31 + 6 unequal charges on the sphere S⁴ with the long-range repulsion −r

37 classical particles lie on the unit sphere in ℝ⁵: 31 of kind A with charge q = 1 and 6 of kind B with charge q = 3. A pair at chord distance r has the energy qq′ times −r. Enclose the lowest total energy E₀.

Bounds are rounded outwards (lower ones down, upper ones up). Unless stated otherwise, gaps come from the printed bounds.

With t = x·y = 1 − r²/2, two unit charges have f(t) = −(2 − 2t)^(1/2). The zonal polynomials of S⁴ are P₁ = t, P₂ = (5t² − 1)/4, P₃ = (7t³ − 3t)/4, P₄ = (21t⁴ − 14t² + 1)/8, … By the addition theorem, Σ_ij z_i z_j P_k(t_ij) ≥ 0 for any weights z.

First take z = q. Then any h = Σ c_k P_k ≤ f with c₁, c₂, … ≥ 0 gives E₀ ≥ [2401c₀ − 85h(1)]/2, as Σq = 49 and Σq² = 85. That is the Delsarte–Yudin problem for M = 2401/85 ≈ 28.247 equal particles. If their low multipoles vanished, a particle's partners would have Σ t^j = M⟨t^j⟩ − 1, with the uniform average ⟨t^j⟩, that is −1, 4.6494, −1, 1.4212, −1, … The best h of degree m touches f at the nodes t of their Gauss or Radau rule, with weights w, and proves 42.5 Σ w f. The table uses the unrounded t and w.
m | t (w) | f(t) | lower bound
1 | −0.037 (27.25) | −1.440 | −1667.5
2 | −1 (4.2), 0.139 (23.04) | −2.000, −1.312 | −1642.44
3 | −0.505 (11.88), 0.325 (15.37) | −1.735, −1.162 | −1634.67
4 | −1 (0.88), −0.392 (12.87), 0.364 (13.5) | −2.000, −1.668, −1.127 | −1633.988

A single h touches f at the same t for all pairs, whatever their charges. Instead give pairs of the kinds a and b their own h_ab = c_ab + Σ G_k[a, b] P_k ≤ f. If the matrices G_k are positive semidefinite, each multipole term T_k = ½ Σ_ij q_i q_j G_k[a_i, a_j] P_k(t_ij) is nonnegative, and E is a constant plus Σ_pairs qq′(f − h_ab) + Σ T_k. A certificate of degree 4, checked in interval arithmetic, is
h_AA = −1.37414 + 0.7536 P₁ + 0.1742 P₂ + 0.0672 P₃ + 0.0207 P₄
h_AB = −1.37583 + 0.7452 P₁ + 0.16 P₂ + 0.0498 P₃ + 0.0096 P₄
h_BB = −1.37819 + 0.7369 P₁ + 0.1471 P₂ + 0.037 P₃ + 0.0045 P₄
The G_k pass an exact positivity test, with determinants 4.8×10⁻⁶, 2.5×10⁻⁵, 6.4×10⁻⁶, 9.9×10⁻⁷. The constant is qq′c_ab for each pair, less ½q² Σ_k G_k[a, a] for each particle:
E₀ ≥ 465 × (−1.37414) + 558 × (−1.37583) + 135 × (−1.37819) − 15.5 × 1.0157 − 27 × 0.9255 = −1633.47574.

Semidefinite programs give the best certificates. The middle columns are the dual optimum's nearest shell with at least 0.05 partners, as t (partners), and are uncertified.
degree | A around A | A around B | B around B | lower bound | seconds
1 | −0.004 (30) | −0.049 (31) | −0.096 (5) | −1667.3 | 0.04
2 | 0.192 (25.75) | 0.117 (25.14) | 0.038 (4.81) | −1642.23 | 0.08
4 | 0.501 (12.47) | 0.276 (17.74) | 0.136 (3.75) | −1633.456 | 0.1
5 | 0.523 (11.63) | 0.306 (13.6) | 0.152 (4.87) | −1633.211 | 0.1
6 | 0.526 (11.71) | 0.308 (12.58) | 0.171 (4.94) | −1633.171 | 0.2
10 | 0.527 (11.64) | 0.309 (12.6) | 0.17 (4.94) | −1633.170 | 0.3
18 | 0.527 (11.64) | 0.309 (12.6) | 0.17 (4.94) | −1633.170 | 0.5

The best of 800 numerical descents has its nearest pairs in these ranges (up to four in a row).
pairs | t (partners) | energy of all such pairs
A around A | 0.68 to 0.39 (10.65), 0.2 to −0.65 (17.55), −0.72 to −0.75 (0.9), −0.81 to −0.87 (0.77) | −628.75796
A around B | 0.42 to 0.29 (12), 0.2 to 0.17 (1.33), −0.13 (0.33), −0.19 (1.33) | −819.42946
B around B | 0.18 to 0.15 (4.33), −0.68 (0.67) | −184.87354
So −1633.170 ≤ E₀ ≤ −1633.060. Relative to the correlation energy (the 44.95 saved over random positions), the gap is 2.1% with a single h of degree 4, and with matrices 76% at degree 1, 20% at 2, 0.88% at 4, 0.34% at 5, 0.25% at 6, 0.24% at 10 and 0.24% at 18.

From unrounded values, the last gap comes from T₆ (20%), f − h on AB pairs (20%), T₅ (17%), f − h on AA pairs (16%) and other terms, each no larger (27% in all). In the degree-18 certificate, the top eigenvectors of G₁, G₂, …, times the charges, weight a B 2.96, 2.67, 1.99, 0.9 times as much as an A, against the charge ratio 3.